Frustrating spins 1/2 on a polyhedron of 8 triangles and 1 quadrilateral

All 7 sites have spin s = 1/2. H = Σ J Sᵢ·Sⱼ over 14 bonds:
J = 4 on 2–5, 3–5, 4–5, 5–6
J = 1 on 1–5, 5–7
J = x on 1–2, 1–3, 2–3, 2–6, 3–4, 4–6, 4–7, 6–7
As x rises from 0, bound the first point x* at which the ground state's total spin changes.

Bounds are rounded outwards (lower ones down, upper ones up), and the intercepts and slopes of the states' lines are rounded up. Percentages come from the printed bounds.

Write H = A + xB. For x ≤ 0, Lieb–Mattis applies to the sublattices {1,2,3,4,6,7} and {5}, of spins 6×1/2 = 3 and 1/2, so S = 5/2. Let E be the lowest energy with S = 5/2, and F that of the other 3 sectors. Certified diagonalization (<0.1 s) gives, at x = 0:
S | multiplets | energy ≥ | slope ⟨B⟩ ≤
1/2 | 14 | −5.501 | −0.499
3/2 | 14 | −6.001 | 1.001
5/2 | 6 | −6.356 | 1.948
7/2 | 1 | 4.499 | 2.001

Split B into solvable pieces, with S(…) summing spins:
  0.5 S(1,2,3)² ≥ 0.5×(1/2)×(3/2) = 0.375; likewise S(4,6,7)²
  S₂·S₆ ≥ −(1/2)×(1/2 + 1) = −0.75; likewise S₃·S₄
Subtract the squares' s(s+1) terms, 3×0.75 = 2.25. So B ≥ 2×0.375 − 2×0.75 − 2.25 = −3. By Weyl, F ≥ −6.001 − 3x while E's state at x = 0 gives E ≤ −6.355 + 1.948x, so x* ≥ 0.354/4.948 ≥ 0.0715.

E and F are concave, so they lie above their chords and below their states' lines ⟨A⟩ + x⟨B⟩. The spin holds while one of E's lines is under F's chords, and has changed once one of F's lines is under E's chords. A coarse scan first finds the spin changed at x = 0.5, so start there.
x = 0.5: E ≥ −5.384 with line −6.353 + 1.94x, and F ≥ −5.864 (S = 1/2) with line −5.409 − 0.908x.
  −6.355 + 1.948x minus F's chord is −0.354 at 0 and 0.483 at 0.5, so x* ≥ 0.5×0.354/0.837 ≥ 0.21.
  −5.409 − 0.908x minus E's chord is 0.947 at 0 and −0.479 at 0.5, so x* ≤ 0.5×0.947/1.426 ≤ 0.34.
x = 0.3: E ≥ −5.772 with line −6.354 + 1.944x, and F ≥ −5.727 (S = 3/2) with line −5.971 + 0.819x.
  [0, 0.3] is safe: at worst, at 0.3, −5.771 < −5.727.
  −6.353 + 1.94x minus F's chord is −0.044 at 0.3 and 0.481 at 0.5, so x* ≥ 0.3 + 0.2×0.044/0.525 ≥ 0.316.
  −5.409 − 0.908x minus E's chord is 0.0906 at 0.3 and −0.479 at 0.5, so x* ≤ 0.3 + 0.2×0.0906/0.5696 ≤ 0.332.
x = 0.34: E ≥ −5.6938 with line −6.3542 + 1.9425x, and F ≥ −5.7264 (S = 1/2) with line −5.4515 − 0.8081x.
  −6.3542 + 1.9425x minus F's chord is −0.04445 at 0.3 and 0.03265 at 0.34, so x* ≥ 0.3 + 0.04×0.04445/0.0771 ≥ 0.3230.
  −5.4515 − 0.8081x minus E's chord is 0.07807 at 0.3 and −0.032454 at 0.34, so x* ≤ 0.3 + 0.04×0.07807/0.110524 ≤ 0.3283.
x = 0.325: E ≥ −5.723 with line −6.3542 + 1.9427x, and F ≥ −5.7144 (S = 1/2) with line −5.4551 − 0.7974x.
  [0.3, 0.325] is safe: at worst, at 0.325, −5.722 < −5.715.
  −6.3542 + 1.9425x minus F's chord is −0.0084875 at 0.325 and 0.03265 at 0.34, so x* ≥ 0.325 + 0.015×0.0084875/0.0411375 ≥ 0.3280.
  −5.4551 − 0.7974x minus E's chord is 0.008745 at 0.325 and −0.032416 at 0.34, so x* ≤ 0.325 + 0.015×0.008745/0.041161 ≤ 0.3282.

So 0.3280 ≤ x* ≤ 0.3282. The width is 0.061% of the lower end, and Weyl's bound reached 22% of that end. To first order in x, S = 1/2 would cross at (−5.501 + 6.356)/(1.948 + 0.499) ≈ 0.349. Classical spins start to cant near 0.431. Further diagonalization finds a ground state with S = 1/2 at x = 0.329, 0.5, 1, 1.5, 2, 3, 5 and 10.